Boundary terms in a cluster bound for the two-orbital Kanamori model on the Union Jack lattice at n = 2

Spin-½ electrons move on an infinite two-dimensional lattice with sites A and B in each cell. Each site i also has a second orbital, labelled i′. Each cell's bonds, with the far end's cell offset in brackets, are of two types:
  α (half-diagonals): A–B, B–A(1,0), B–A(0,1), B–A(1,1), with t = 1, t′ = 0.2
  β (sides): A–A(1,0), A–A(0,1), with t = 0.25, t′ = 0.05
Coordination numbers are 8 for A, and 4 for B.

  H = Σ_bonds [−t T_ij − t′ T_i′j′] + Σ_sites [U d_i + U₂ d_i′ + U′ n_i n_i′ − J_H(2 S_i·S_i′ + (1/2) n_i n_i′ − P_ii′)],

with T_ij = Σ_σ (c†_iσ c_jσ + h.c.), n_i = n_i↑ + n_i↓, d_i = n_i↑ n_i↓, S_i the spin at i and P_ij = c†_i↑ c†_i↓ c_j↓ c_j↑ + h.c. Here U = 8, U₂ = 8, U′ = 6.4 and J_H = 0.8. There are n = 2 electrons per site, or 4 per cell, and e is the ground-state energy per site.

Take the cluster A00 A01 B01, with sites numbered 1 to 3 in that order. Sites are named by position, so B10 is site B of cell (1,0). Which equalities between the means of equivalent operators raise its lower bound on e most, starting from equal weights?

Bounds are rounded outwards (lower ones down, upper ones up). Gaps and percentages come from the printed numbers.

Averaging a ground state over the lattice's symmetries keeps its energy and gives equivalent terms equal means. So if a cluster operator h has the same total coefficient, for each type of term, as one cell of H − μ Σ (n_i + n_i′), then 2e − 4μ = ⟨h⟩, which is at least the lowest level λ of h over all sectors of particle number and Sᶻ. Each bound has its own best μ, and a cluster's means refer to a mixture of the lowest states of h with the right density. The cluster has the bonds α 23, β 12. Equal weights give
  h = −4 T_23 − 0.8 T_2′3′ − 0.5 T_12 − 0.1 T_1′2′ + 4(d_1 + d_1′ + d_2 + d_2′) + 3(n_1 n_1′ + n_2 n_2′) − 0.8(S_1·S_1′ + S_2·S_2′) + 0.4(P_11′ + P_22′) + 8(d_3 + d_3′) + 6 n_3 n_3′ − 1.6 S_3·S_3′ + 0.8 P_33′ − μ[0.5(n_1 + n_1′ + n_2 + n_2′) + (n_3 + n_3′)],
and e ≥ 2.7966 at μ ≈ 10.00. The largest sector has 400 states. Some of the means that should agree are (uncertified)
  d_1 0.003, d_2 0.169;
  d_1′ 0.0003, d_2′ 0.053;
  n_1 n_1′ 1.000, n_2 n_2′ 0.959;
  S_1·S_1′ 0.248, S_2·S_2′ 0.067.

Upper bounds come from trial states. Uncorrelated sites, filled at random so as to minimize just the on-site terms, have energy 5.6. A Hartree–Fock state (local spins up to 0.50 per orbital, hardly any net spin) gives e ≤ 5.1539. Separate strips holding 2/3 of the bonds, in matrix-product states of bond dimension 50, give e ≤ 5.2260. A gap is the distance from a lower bound to 5.1539, relative to the energy 5.6 − 5.1539 = 0.4461 gained over the uncorrelated sites.

If operators F and G are equivalent in the lattice, a multiple of F − G may be added to h, and the best one forces ⟨F⟩ = ⟨G⟩. We write X_ij = Σ_σ (c†_iσ c_jσ + h.c.) n_i,−σ. For the five types of operator whose means disagree most, among simple ones on up to three orbitals, imposing just the most violated relation gives
  n_2′ S_1·S_1′ − n_1′ S_2·S_2′, with mean 0.181: e ≥ 2.8652;
  S_1·S_1′ − S_2·S_2′, with mean 0.181: e ≥ 2.8662;
  n_2 S_1·S_1′ − n_1 S_2·S_2′, with mean 0.181: e ≥ 2.8647;
  n_1′ d_2 − n_2′ d_1, with mean 0.166: e ≥ 2.8684;
  n_1 d_2 − n_2 d_1, with mean 0.167: e ≥ 2.8936.
Each step below makes such trials and keeps the best, reoptimizing all coefficients. An arrow is a translation, and ~ another symmetry.
step | F | G | their sites | ⟨F⟩, ⟨G⟩ before | both after | lower bound | its rise as a share of the starting gap
1 | n_1 d_2 | n_2 d_1 | A00 A01 ~ A01 A00 | 0.168, 0.001 | 0.171 | 2.8936 | 4.1%
2 | n_1 n_2 n_2′ | n_1 n_1′ n_2 | A00 A01 ~ A00 A01 | 1.098, 0.781 | 0.940 | 2.9965 | 4.4%
3 | n_2′ S_1·S_1′ | n_1′ S_2·S_2′ | A01 A00 ~ A00 A01 | 0.207, 0.063 | 0.079 | 3.0480 | 2.2%
4 | P_22′ | P_11′ | A01 → A00 | −0.011, −0.133 | −0.015 | 3.0590 | 0.5%
5 | X_22′ | X_11′ | A01 → A00 | −0.001, −0.306 | 0.000 | 3.0590 | 0%
6 | n_1 | n_2 | A00 → A01 | 1.156, 0.980 | 0.996 | 3.0956 | 1.6%
7 | n_1′ n_2 n_2′ | n_1 n_1′ n_2′ | A00 A01 ~ A00 A01 | 0.963, 0.740 | 0.958 | 3.1296 | 1.4%
8 | n_1 T_22′ | n_2 T_11′ | A00 A01 ~ A01 A00 | −0.00001, −0.050 | 0.000 | 3.1296 | 0%
9 | n_2 d_2′ | n_1 d_1′ | A01 → A00 | 0.033, 0.001 | 0.020 | 3.1533 | 1.0%

At step 2 the largest mismatch, 0.323 between n_1 n_2′ and n_1′ n_2, would have gained 0.0284, against 0.1029 for the one kept. Steps 1, 2, 3, 5, 7, 8 and 9 bring in operators that h did not contain. Rounded to three decimals, which removes steps 5 and 8, the final certificate, at μ = 8.833, adds to h
  3.803(n_1 d_2 − n_2 d_1) + 0.5(n_1 n_2 n_2′ − n_1 n_1′ n_2) + 0.8(n_2′ S_1·S_1′ − n_1′ S_2·S_2′) + 0.4(P_22′ − P_11′) + 1.234(n_1 − n_2) + 0.485(n_1′ n_2 n_2′ − n_1 n_1′ n_2′) + 1.99(n_2 d_2′ − n_1 d_1′).
With 0, 1, 2, … electrons the lowest levels are about 0.00, −11.56, −20.13, −24.54, −28.30, −29.025, −29.026, −29.025, −29.024, −24.90, −18.44, −6.32, 9.34. The proved minimum gives e ≥ [−29.0260 + 8.833 × 4]/2 = 3.1530. A separate certificate, not shown, has less rounded coefficients, and its own minimum over all particle numbers gives 3.1533.

Optimizing the weights of H's terms imposes 7 relations and gives 3.1991. Whole families (on any orbitals, primed or not), with Y_ij = Σ_σ (c†_iσ c_jσ + h.c.)(n_i,−σ − n_j,−σ)², S_ij = ½ c†_i σ c_j + h.c. (σ being the Pauli matrices) and R_kij = c†_k↑ c†_k↓ (c_i↓ c_j↑ + c_j↓ c_i↑) + h.c., add to that:
family | more relations | lower bound | share of that gap closed
+ the families on up to two orbitals together | 21 | 3.1992 | 0.01%
+ the families on up to three orbitals together | 59 | 3.1992 | 0.01%
The families S_i·S_j, n_k S_i·S_j, d_k S_i·S_j, T_ij, n_i n_j, P_ij, X_ij, Y_ij, n_i d_j, d_i d_j, n_k T_ij, S_k·S_ij, R_kij, d_k T_ij and n_k n_i n_j, with 59 relations in all, gain next to nothing alone and have no row. The last row took 1 s from a warm start, and the nine chosen relations reach 89% of its gain over their starting point.

The gap 1.9547 of the best bound splits among the terms of H by the difference of their uncertified means:
term | coefficient per site | mean in the bound | in the best trial state | part of the gap
d_i on A | 4 | 0.14253 | 0.04594 | −0.3864
d_i′ on A | 4 | 0.03548 | 0.00210 | −0.1335
n_i n_i′ on A | 3 | 0.97045 | 1.00596 | 0.1065
S_i·S_i′ on A | −0.8 | 0.09686 | 0.22656 | −0.1038
d_i on B | 4 | 0.14162 | 0.04001 | −0.4064
d_i′ on B | 4 | 0.03517 | 0.00207 | −0.1324
n_i n_i′ on B | 3 | 0.97048 | 0.99404 | 0.0707
S_i·S_i′ on B | −0.8 | 0.09770 | 0.22656 | −0.1031
T_ij on α bonds | −2 | 1.72767 | 0.40263 | 2.6501
T_i′j′ on α bonds | −0.4 | 0.93143 | 0.09115 | 0.3361
T_ij on β bonds | −0.25 | 0.19158 | 0.00946 | 0.0455
Three smaller terms, not listed, make up 0.0113. These approximate parts add up to 1.9546.

Result: 3.1992 ≤ e ≤ 5.1539, a gap of 438%. The lower bound comes from adding the families on up to two orbitals together, by a separate certificate that is not shown.